Testing the harmonic approximation for a well with exponential walls

A particle on the line has H = −d²/dx² + V with V = 4e^(−2x) − e^x + (1/2)e^(2x) (ħ²/2m = 1). E₀ is its lowest energy. Let C be the estimate of E₀ from the harmonic approximation at the minimum of V. Prove or refute the claim E₀ ≥ C.

Bounds are rounded outwards (lower ones down, upper ones up), and in the proof C is rounded towards E₀. Gaps and percentages come from the rounded numbers as printed.

Put y = e^(−x) > 0, so that y′ = −y and V = 4y² − 1/y + 1/(2y²).

V has its least value 1 at y = 1/2, where its second derivative in x is 10. So C = 1 + √5 < 3.237.

For real W(x), integrating ‖ψ′ + Wψ‖² by parts gives H = A†A + U, with A = d/dx + W and U = V + W′ − W². As A†A ≥ 0, E₀ ≥ inf U, and a number lies under U if the difference can be written with no negative term. With W = ky + b + a/y, U = (4 − k²)y² − (2bk + k)y − 2ak − b² + (−2ab + a − 1)/y + (1/2 − a²)/y², and inf U is largest near a = 0.707, b = −0.333 and k = −2.00. For W = −2y − 3/10 + 7/(10y),
  W′ = 2y + 7/(10y) and W² = 4y² + 6y/5 − 271/100 − 21/(50y) + 49/(100y²)
  U = 4y/5 + 271/100 + 3/(25y) + 1/(100y²)
  y²(U − 203/60) = 4y³/5 − 101y²/150 + 3y/25 + 1/100 = (y − 9/20)²(4y/5 + 7/150) + 11/20000 ≥ 0
so E₀ ≥ 203/60 > 3.383. That exceeds C, so the claim is true here.

Upper bound. The mean energy of any trial state is at least E₀. Take ψ = φ = y³ e^(−5y), so that ψ′/φ = 5y − 3. Averaging over the normalized φ², ⟨yⁿ⁺¹⟩/⟨yⁿ⟩ = (n + 6)/10, so ⟨1/y²⟩ = 5, ⟨1/y⟩ = 2, ⟨y⟩ = 3/5 and ⟨y²⟩ = 21/50. Then
  kinetic = ⟨25y² − 30y + 9⟩ = 21/2 − 18 + 9 = 3/2
  potential = ⟨4y² − 1/y + 1/(2y²)⟩ = 42/25 − 2 + 5/2 = 109/50
and E₀ ≤ 3/2 + 109/50 = 92/25 = 3.68.

So 3.383 ≤ E₀ ≤ 3.680, a gap of 12% of the zero-point energy (2.48). Numerically (uncertified) E₀ ≈ 3.4753. On the same scale the lower bound misses it by 3.7%, and the upper by 8.3%. C ≈ 3.2361 lies below the numerical E₀ by 9.6% of that scale.